A particle in an octomino

· · A ·
· B C D
E F · G
H · · ·

A to H are unit squares. Bound the lowest eigenvalue λ of the continuum −∇² in the lettered region, with ψ = 0 on its walls. How is the kinetic energy shared between the directions?

Bounds, including the ranges in percent, are rounded outwards (lower ones down, upper ones up). Gaps and those ranges come from the printed bounds.

Enlarging the region lowers λ, so the enclosing 4×4 box gives λ ≥ π²(1/16 + 1/16) ≥ 1.233. Rounding it into a disc of the same area 8 also lowers it (Faber–Krahn), so λ ≥ 2.4048²π/8 ≥ 2.271. Along a wall-to-wall chord of length ℓ, the kinetic energy is at least π²/ℓ² per unit probability. Summed over the axis-parallel chords through a point, 1/ℓ² is 1/9 + 1/4 = 13/36 in B, C and D; 1/4 + 1/4 = 1/2 in E and F; 1/4 + 1 = 5/4 in A, G and H. So λ ≥ 13π²/36 ≥ 3.564.

The inscribed 3×1 rectangle BCD gives λ ≤ 10π²/9 ≤ 10.97. A better trial state mixes the normalized ground states of four rectangles, each extended by zero: u₁ on BCD (3×1, level 10.97), u₂ on AC (1×2, level 12.34), u₃ on BF (1×2, level 12.34) and u₄ on DG (1×2, level 12.34). Where they overlap, (∫uᵢuⱼ, ∫∇uᵢ·∇uⱼ) is (0.429, 1.54) for u₁u₂; (0.214, 0.767) for u₁u₃ and u₁u₄. These are rounded to the safe side, and ψ = 10u₁ + 6u₂ + 3u₃ + 3u₄ has ∫ψ² ≥ 231.16 and ∫|∇ψ|² ≤ 2040.2, so λ ≤ 8.826.

Hersch's method gives each shared edge its own number p, and adds p∫ψ² over that edge to the energy on one side and −p∫ψ² on the other, which changes nothing in total. Each square then separates into intervals with these Robin coefficients at their ends (∞ at walls), and λ is at least the lowest square's level. The table gives each interval's two coefficients and its ground state, with rounded constants and coordinates measured within the square, and adds up the exact levels, each rounded down.

square | x ends: ground state | y ends: ground state | level ≥
A | (∞, ∞): sin(πx) | (−2.1, ∞): sinh(2.03(1−y)) | 9.86 − 4.12 = 5.74
B | (∞, 0.2): sin(1.69x) | (0.2, ∞): sin(1.69(1−y)) | 2.85 + 2.85 = 5.70
C | (−0.2, 0.8): cos(0.604x + 0.32) | (∞, 2.1): sin(2.31y) | 0.36 + 5.33 = 5.69
D | (−0.8, ∞): sin(0.759(1−x)) | (2.1, ∞): sin(2.31(1−y)) | 0.57 + 5.33 = 5.90
E | (∞, −0.8): sin(0.759x) | (2.1, ∞): sin(2.31(1−y)) | 0.57 + 5.33 = 5.90
F | (0.8, ∞): sin(1.96(1−x)) | (∞, −0.2): sin(1.43y) | 3.83 + 2.05 = 5.88
G | (∞, ∞): sin(πx) | (∞, −2.1): sinh(2.03y) | 9.86 − 4.12 = 5.74
H | (∞, ∞): sin(πx) | (∞, −2.1): sinh(2.03y) | 9.86 − 4.12 = 5.74

Hence λ ≥ 5.69, set by C. Subdividing tightens this. Each row below uses the optimal p on its grid for the lower bound, and Rayleigh–Ritz with piecewise biquadratic functions for the upper one. Graded parts grow as 1:3:5:… from both ends.

parts per side | numbers p | functions | lower | upper | gap/upper | time
1 | 7 | 15 | 5.77 | 7.61 | 24% | 8 ms
2 equal | 46 | 93 | 6.51 | 7.51 | 13% | 20 ms
4 equal | 220 | 441 | 6.96 | 7.43 | 6.3% | 30 ms
8 equal | 952 | 1905 | 7.19 | 7.39 | 2.7% | 0.1 s
8 graded | 952 | 1905 | 7.27 | 7.38 | 1.5% | 0.1 s
16 graded | 3952 | 7905 | 7.341 | 7.371 | 0.41% | 0.4 s

The certificate's 5.69 closes 56% of the gap between the chords' 3.564 and the upper bound 7.371.

Let T be the ground state's kinetic energy along the x axis. Multiplying that term by t is the same as dividing lengths along the axis by √t, and the new level is at most 7.371 + (t − 1)T.

t | lower | upper | hence
0.25 | 4.230 | 4.251 | T ≤ 4.19
0.64 | 6.100 | 6.142 | T ≤ 3.54
0.81 | 6.722 | 6.769 | T ≤ 3.42
1.21 | 7.894 | 7.946 | T ≥ 2.49
1.44 | 8.441 | 8.494 | T ≥ 2.43
4 | 12.525 | 12.572 | T ≥ 1.71

With 7.341 ≤ λ ≤ 7.371, T is 33% to 47% of λ along x (the best trial state has 39.9%).